A quantum dot of 17 unit cubes in three layers

Layer 1:
· · · · · ·
A B · · · ·
· C · · · ·

Layer 2:
· · · D E F
G H I J K ·
L · · M N ·

Layer 3:
· · · · · ·
O P · · · ·
· Q · · · ·

Layers are stacked along z, with x to the right and y up the page. Bound the lowest eigenvalue λ of the continuum −∇² in the union of A to Q, with ψ = 0 on its surface. Where is the coarse lower bound's slack?

Bounds are rounded outwards (lower ones down, upper ones up). Gaps come from the printed bounds.

Enlarging the dot lowers λ, so the enclosing 6×3×3 box gives λ ≥ π²(1/36 + 1/9 + 1/9) ≥ 2.467. The ball of the same volume 17, with a radius just under 1.5951, lies lower too (Faber–Krahn), so λ ≥ π²/1.5951² ≥ 3.879. Along a wall-to-wall chord of length ℓ, the kinetic energy is at least π²/ℓ² per unit probability. Summed over the axis-parallel chords through a point, 1/ℓ² is 1/25 + 1/9 + 1/4 = 361/900 in G; 1/9 + 1/4 + 1/4 = 11/18 in B and P; 1/25 + 1/9 + 1 = 259/225 in H, J and K; 1/9 + 1/9 + 1 = 11/9 in D and E; 1/9 + 1/4 + 1 = 49/36 in A, M, N and O; 1/25 + 1 + 1 = 51/25 in I; and no less in C, F, L and Q. So λ ≥ 361π²/900 ≥ 3.958.

A plane section, which costs at least its own lowest level (certified separately), can replace two of the chords. Each cube then pays for its section and for the chord normal to it.

normal | sections and their lower bounds | a cheapest cube | λ ≥
x | AGLO 8.10; BCHPQ 8.98; DJM, EKN 10.96; F, I 19.73 | G: 8.10 + π²/25 | 8.49
y | ABGHIJKOP 3.26; DEF 10.96; MN 12.33; C, L, Q 19.73 | J: 3.26 + π²/9 | 4.35
z | DEFGHIJKLMN 3.19; ABC, OPQ 9.58 | G: 3.19 + π²/9 | 4.28

The inscribed 2×1×3 box ABGHOP gives λ ≤ 49π²/36 ≤ 13.44. A better trial state mixes the normalized ground states of four boxes, each extended by zero: u₁ on ABGHOP (2×1×3, level 13.44), u₂ on BC (1×2×1, level 22.21), u₃ on GL (1×2×1, level 22.21) and u₄ on PQ (1×2×1, level 22.21). Where they overlap, (∫uᵢuⱼ, ∫∇uᵢ·∇uⱼ) is (0.129, 0.779) for u₁u₂ and u₁u₄; (0.258, 1.56) for u₁u₃. These are rounded to the safe side, and ψ = 10u₁ + u₂ + 2u₃ + u₄ has ∫ψ² ≥ 121.48 and ∫|∇ψ|² ≤ 1570.82, so λ ≤ 12.94.

Hersch's method gives each shared face its own number p, and adds p∫ψ² over that face to the energy on one side and −p∫ψ² on the other, which changes nothing in total. Each cube then separates into intervals with these Robin coefficients at their ends (∞ at walls), and λ is at least the lowest cube's level. The table gives each interval's two coefficients and its ground state, with rounded constants and coordinates measured within the cube, and adds up the exact levels, each rounded down.

cube | x ends: ground state | y | z | level ≥
A | (∞, −0.4): sin(1.26x) | (∞, ∞): sin(πy) | (∞, −1.1): sinh(0.553z) | 1.59 + 9.86 − 0.31 = 11.14
B | (0.4, ∞): sin(1.79(1−x)) | (2.9, ∞): sin(2.44(1−y)) | (∞, −0.3): sin(1.35z) | 3.20 + 5.96 + 1.82 = 10.98
C | (∞, ∞): sin(πx) | (∞, −2.9): sinh(2.88y) | (∞, ∞): sin(πz) | 9.86 − 8.31 + 9.86 = 11.41
D | (∞, 1.1): sin(2.06x) | (−1.8, ∞): sinh(1.68(1−y)) | (∞, ∞): sin(πz) | 4.24 − 2.82 + 9.86 = 11.28
E | (−1.1, 2.9): sinh(0.942(1−x) + 0.34) | (−0.1, ∞): sin(1.50(1−y)) | (∞, ∞): sin(πz) | −0.89 + 2.26 + 9.86 = 11.23
F | (−2.9, ∞): sinh(2.88(1−x)) | (∞, ∞): sin(πy) | (∞, ∞): sin(πz) | −8.31 + 9.86 + 9.86 = 11.41
G | (∞, 0.4): sin(1.79x) | (2.9, ∞): sin(2.44(1−y)) | (1.1, 1.1): cos(1.36z − 0.68) | 3.20 + 5.96 + 1.84 = 11.00
H | (−0.4, 2.9): sin(0.845(1−x) + 0.28) | (∞, ∞): sin(πy) | (0.3, 0.3): cos(0.756z − 0.38) | 0.71 + 9.86 + 0.57 = 11.14
I | (−2.9, 1.2): cosh(2.91(1−x) + 0.44) | (∞, ∞): sin(πy) | (∞, ∞): sin(πz) | −8.46 + 9.86 + 9.86 = 11.26
J | (−1.2, 0.7): cosh(1.26(1−x) + 0.63) | (1.9, 1.8): cos(1.67y − 0.85) | (∞, ∞): sin(πz) | −1.58 + 2.79 + 9.86 = 11.07
K | (−0.7, ∞): sin(0.921(1−x)) | (0.2, 0.1): cos(0.539y − 0.36) | (∞, ∞): sin(πz) | 0.84 + 0.29 + 9.86 = 10.99
L | (∞, ∞): sin(πx) | (∞, −2.9): sinh(2.88y) | (∞, ∞): sin(πz) | 9.86 − 8.31 + 9.86 = 11.41
M | (∞, 1.2): sin(2.09x) | (∞, −1.9): sinh(1.80y) | (∞, ∞): sin(πz) | 4.37 − 3.24 + 9.86 = 10.99
N | (−1.2, ∞): sinh(0.790(1−x)) | (∞, −0.2): sin(1.43y) | (∞, ∞): sin(πz) | −0.63 + 2.05 + 9.86 = 11.28
O | (∞, −0.4): sin(1.26x) | (∞, ∞): sin(πy) | (−1.1, ∞): sinh(0.553(1−z)) | 1.59 + 9.86 − 0.31 = 11.14
P | (0.4, ∞): sin(1.79(1−x)) | (2.9, ∞): sin(2.44(1−y)) | (−0.3, ∞): sin(1.35(1−z)) | 3.20 + 5.96 + 1.82 = 10.98
Q | (∞, ∞): sin(πx) | (∞, −2.9): sinh(2.88y) | (∞, ∞): sin(πz) | 9.86 − 8.31 + 9.86 = 11.41

Hence λ ≥ 10.98, set by B and P, which beats the planes' 8.49. Subdividing tightens this. Each row below uses the optimal p on its grid for the lower bound, and Rayleigh–Ritz with piecewise triquadratic functions for the upper one. Graded parts grow as 1:3:5 from both ends.

parts per side | numbers p | functions | lower | upper | gap/upper | time
1 | 20 | 41 | 11.09 | 12.40 | 11% | 7 ms
2 equal | 284 | 651 | 11.33 | 12.18 | 7.0% | 30 ms
4 equal | 2768 | 6839 | 11.66 | 12.06 | 3.3% | 0.4 s
4 graded | 2768 | 6839 | 11.78 | 12.04 | 2.2% | 0.6 s
6 graded | 9900 | 25091 | 11.88 | 12.02 | 1.2% | 3.8 s

With undivided cubes, the best p makes all 17 levels equal, and their Lagrange multipliers act as probabilities. On the best trial state the 17 inequalities have a total slack of 12.02 − 11.09 ≈ 0.93. The shares, uncertified, are:

cube | multiplier | trial probability | slack
G | 31.2% | 32.5% | 42.6%
H | 26.7% | 28.2% | 10.0%
B, P (each) | 10.5% | 10.1% | 16.2%
A, O (each) | 7.2% | 7.8% | 2.4%
L | 3.5% | 1.9% | 5.2%
I | 0.8% | 0.6% | 0.6%
C, Q (each) | 1.2% | 0.5% | 2.1%
the other seven together | <0.1% | <0.1% | <0.1%
sum as rounded | 100.0% | 100.0% | 99.8%